Choosing moments to bound the energy of the dication of pentalene in the Hubbard model

The neutral parent is C₈H₆, with the SMILES C1=CC2=CC=CC2=C1. Its eight carbons, numbered in that order, have one π orbital each, and the nine bonds are 1–2–…–8, 1–8 and 3–7. The Hamiltonian is H = −t Σ hᵢⱼ + U Σ nᵢ↑nᵢ↓, where hᵢⱼ = Σσ (c†ᵢσ cⱼσ + h.c.) hops along a bond. Here t = 1 and U = 2, so energies are in units of t.

E₀ is the lowest energy of this finite lattice model with six π electrons. Which of nine families of constraints raise a lower bound on it most cheaply?

Bounds are rounded outwards (lower ones down, upper ones up), and in the table of candidates, shares between 1.5% and 2% are rounded down. Unless stated otherwise, gaps and percentages come from the printed numbers.

The Hückel levels are −2.343, −1.414, −1, −0.471, 0, 1.414, 1.814 and 2, so six free electrons close a shell below a gap of 0.529, at a total of −9.51. With the interaction, the best determinant found gives E₀ ≤ −7.254, and a Lanczos vector of spin 0 over 3136 determinants gives E₀ ≤ −7.708. Their difference, 0.454, serves as the correlation energy.

A ground state makes the matrix ⟨A†B⟩ positive semidefinite for A, B in any list of operators, and has ⟨A†(Σnᵢ − 6)⟩ = 0, so the least ⟨H⟩ under these conditions is a lower bound. The first list has 1, cᵢσ, nᵢ, nᵢ↑nᵢ↓, cᵢ↑cᵢ↓, the spins Sᵢ and their adjoints. Averaging over spin rotations and the four permutations of the atoms that preserve H leaves 71 unknown moments, and the bound is −9.515, which up to rounding is no better than dropping the interaction. No state has the optimal moments found. They make atom 3 empty, single and double with probabilities p₀ = 0.218, p₁ = 0.782 and p₂ = 0.000, for which Cauchy–Schwarz limits √(⟨h₂₃⟩² + ⟨h₃₄⟩² + ⟨h₃₇⟩²) to √(8p₁)(√p₀ + √p₂) = 1.17, yet they have √(1.269² + 1.269² + 0.230²) = 1.81.

At atom 3 the equations of motion are
  [c₃↑, H] = −c₂↑ − c₄↑ − c₇↑ + 2n₃↓c₃↑,
  [n₃↓c₃↑, H] = 2n₃↓c₃↑ − (n₃↓c₂↑ − S⁻₃c₂↓ + c†₂↓c₃↑c₃↓) − (n₃↓c₄↑ − S⁻₃c₄↓ + c†₄↓c₃↑c₃↓) − (n₃↓c₇↑ − S⁻₃c₇↓ + c†₇↓c₃↑c₃↓).
They suggest some of these nine candidates, each taken together with adjoints, spin-rotated images and i ↔ j:
- Hubbard operators: nᵢ↓cᵢ↑ on the 8 atoms
- bond hops: c†ᵢσ cⱼσ′ on the 9 bonds
- bond pairs: cᵢσ cⱼσ′ on the 9 bonds
- spin-dressed electrons: Sᶻᵢcⱼ↑ + S⁻ᵢcⱼ↓ on the 9 bonds
- charge-dressed electrons: nᵢcⱼ↑ on the 9 bonds
- spin-3/2 operators: S⁺ᵢcⱼ↓ on the 9 bonds
- assisted hops: Σσ (nᵢ,−σ − ½)c†ᵢσ cⱼσ on the 9 bonds
- distant spin dressings: Sᶻᵢcₖ↑ + S⁻ᵢcₖ↓ on the 12 pairs i, k two bonds apart
- three-site density matrices: ρ ⪰ 0 on the 12 connected triples

Each round tries every candidate left. The table gives the share of the remaining gap that it closes, and in brackets the moments that it adds. Of those that close at least 2% and a third of the round's largest share, the best per added moment is kept. A row ends when its family is kept. Nothing tried in round 6 reaches 2%, so we stop there. Figures for sets whose bounds aren't printed use unrounded values.

candidate | round 1 | round 2 | round 3 | round 4 | round 5 | round 6
Hubbard operators | 73% (25)
bond hops | 49% (91) | <0.1% (86) | 1% (76) | 1% (61) | 1% (51) | 1% (47)
bond pairs | 10% (43) | 0% (38) | 0% (34) | 0% (34) | 0% (30) | 0% (24)
spin-dressed electrons | 0% (75) | 59% (94)
charge-dressed electrons | 7% (75) | 22% (94) | 12% (144) | 10% (195)
spin-3/2 operators | 0% (58) | 0% (52) | 1.5% (28) | <0.1% (13) | 0.1% (13) | <0.1% (13)
assisted hops | 25% (156) | 5% (144) | 0.1% (144) | 0.2% (144) | 0.2% (122) | 0.1% (86)
distant spin dressings | 0% (115) | 48% (138) | 48% (199)
three-site density matrices | 57% (238) | 32% (220) | 14% (184) | 7% (172) | 18% (140)

round | added | moments | largest block | seconds for the kept set | E₀ ≥ | gap/correlation energy
1 | Hubbard operators | 96 | 6 | 0.09 | −8.202 | 109%
2 | spin-dressed electrons | 190 | 11 | 0.2 | −7.912 | 45%
3 | distant spin dressings | 389 | 17 | 0.7 | −7.815 | 24%
4 | charge-dressed electrons | 584 | 22 | 1.8 | −7.804 | 21%
5 | three-site density matrices | 724 | 22 | 2.1 | −7.787 | 17%

The spin-dressed electrons work together with the Hubbard operators: they raise the bound by under 0.001 in round 1, but by 0.290 in round 2. Once the Hubbard operators are in, the gain from three-site density matrices falls from 1.032 to 0.156. Leaving one family out of the final set multiplies its gap by 4.0 (Hubbard operators), 2.0 (spin-dressed electrons), 1.95 (distant spin dressings), 1.27 (charge-dressed electrons) and 1.22 (three-site density matrices).

Here are some uncertified moments of the optima found, beside the symmetry-averaged trial state's. Spin correlations are left out where the energy needn't fix them yet.

moment | round 1 | round 2 | round 5 | trial state
⟨n₁⟩ | 0.720 | 0.724 | 0.694 | 0.681
⟨n₂⟩ | 0.759 | 0.753 | 0.763 | 0.772
⟨n₃⟩ | 0.762 | 0.770 | 0.779 | 0.775
⟨n₁↑n₁↓⟩ | 0.036 | 0.061 | 0.062 | 0.068
⟨n₂↑n₂↓⟩ | 0.051 | 0.072 | 0.083 | 0.093
⟨n₃↑n₃↓⟩ | 0.049 | 0.080 | 0.090 | 0.097
⟨h₁₂⟩ | 1.054 | 1.047 | 1.020 | 1.023
⟨h₂₃⟩ | 1.052 | 1.102 | 1.163 | 1.192
⟨h₃₇⟩ | 0.528 | 0.452 | 0.328 | 0.253
⟨S₁·S₂⟩ | – | −0.157 | −0.138 | −0.129
⟨S₂·S₃⟩ | – | −0.178 | −0.194 | −0.194
⟨S₃·S₇⟩ | – | −0.087 | −0.036 | −0.018

The mean occupations per one-electron orbital, each rounded on its own, are:

level | round 1 | round 2 | round 5 | trial state
−2.343 | 1.959 | 1.973 | 1.952 | 1.959
−1.414 | 1.838 | 1.919 | 1.908 | 1.926
−1.000 | 1.555 | 1.688 | 1.837 | 1.899
−0.471 | 0.455 | 0.275 | 0.154 | 0.070
0.000 | 0.189 | 0.083 | 0.077 | 0.069
1.414 | 0.001 | 0.025 | 0.021 | 0.022
1.814 | 0.0003 | 0.021 | 0.030 | 0.032
2.000 | 0.003 | 0.015 | 0.019 | 0.023

With the multipliers checked in interval arithmetic, the families kept give −7.787 ≤ E₀ ≤ −7.708. For other values of U, here is the bracket with the first list and Hubbard operators, and the share of it that one more family closes.

U | 1 | 4 | 8 | 16
E₀ ≤ | −8.503 | −6.606 | −5.500 | −4.736
E₀ ≥ | −8.679 | −7.697 | −7.256 | −6.942
bond hops | 0% | 5% | 8% | 8%
bond pairs | 0% | 0% | 0% | 0%
spin-dressed electrons | 59% | 61% | 62% | 62%
charge-dressed electrons | 24% | 27% | 34% | 40%
spin-3/2 operators | 0% | 0% | 0% | 0%
assisted hops | <0.1% | 20% | 39% | 57%
distant spin dressings | 54% | 42% | 34% | 22%
three-site density matrices | 21% | 46% | 60% | 71%